A separable force with a repulsive part

(a) An s wave u(r), with u(0) = 0, has the energy ∫u′² − g(∫Au)² + h(∫Bu)², where A = e^(−r), B = e^(−2r), g = 20 and h = 100. Enclose its lowest energy E₀.
(b) As in (a), with g = 36.
(c) As in (a), with g = 60.

Bounds are rounded outwards (lower ones down, upper ones up), and the test's values are rounded towards 1. Gaps and percentages come from the rounded numbers as printed.

(a) Dropping both positive terms, E₀ ≥ −g∫A² = −20(1/2) = −10. To keep the kinetic energy, let [·, ·] be the form of the inverse of κ² − d²/dr², so that [e^(−ar), e^(−br)] = 1/((a + b)(a + κ)(b + κ)). By Cauchy–Schwarz, E₀ ≥ −κ² exactly when g([A, A] − [A, B]²/(1/h + [B, B])) ≤ 1.

Without the repulsion, κ = 7/3 passes, as g[A, A] = 20(9/200) = 9/10 ≤ 1. So E₀ ≥ −49/9.

At κ = 4/5, [A, A] = 25/162, [A, B] = 25/378 and [B, B] = 25/784. The test gives 20(25/162 − (25/378)²/(821/19600)) ≤ 0.9979, so E₀ ≥ −16/25.

At κ = 3/4, [A, A] = 8/49, [A, B] = 16/231 and [B, B] = 4/121. The test gives 20(8/49 − (16/231)²/(521/12100)) ≥ 1.036, so E₀ < −9/16.

So −0.640 ≤ E₀ ≤ −0.562, a gap of 12% of the binding energy. Numerically (uncertified) E₀ ≈ −0.6355. On the same scale the lower bounds −10.000, −5.445 and −0.640 miss it by 1474%, 757% and 0.71%, and the upper by 12%.

(b) Dropping both positive terms, E₀ ≥ −g∫A² = −36(1/2) = −18.

Without the repulsion, κ = 7/2 passes, as g[A, A] = 36(2/81) = 8/9 ≤ 1. So E₀ ≥ −49/4.

At κ = 11/6, [A, A] = 18/289, [A, B] = 12/391 and [B, B] = 9/529. The test gives 36(18/289 − (12/391)²/(1429/52900)) ≤ 0.987, so E₀ ≥ −121/36.

At κ = 5/3, [A, A] = 9/128, [A, B] = 3/88 and [B, B] = 9/484. The test gives 36(9/128 − (3/88)²/(173/6050)) ≥ 1.068, so E₀ < −25/9.

So −3.37 ≤ E₀ ≤ −2.77, a gap of 18% of the binding energy. Numerically (uncertified) E₀ ≈ −3.258. On the same scale the lower bounds −18.00, −12.25 and −3.37 miss it by 452%, 276% and 3.4%, and the upper by 15%.

(c) Dropping both positive terms, E₀ ≥ −g∫A² = −60(1/2) = −30.

Without the repulsion, κ = 5 passes, as g[A, A] = 60(1/72) = 5/6 ≤ 1. So E₀ ≥ −25.

At κ = 10/3, [A, A] = 9/338, [A, B] = 3/208 and [B, B] = 9/1024. The test gives 60(9/338 − (3/208)²/(481/25600)) ≤ 0.934, so E₀ ≥ −100/9.

At κ = 3, [A, A] = 1/32, [A, B] = 1/60 and [B, B] = 1/100. The test gives 60(1/32 − (1/60)²/(1/50)) ≥ 1.041, so E₀ < −9.

So −11.12 ≤ E₀ ≤ −9.00, a gap of 22% of the binding energy. Numerically (uncertified) E₀ ≈ −9.744. On the same scale the lower bounds −30.00, −25.00 and −11.12 miss it by 208%, 157% and 14%, and the upper by 7.6%.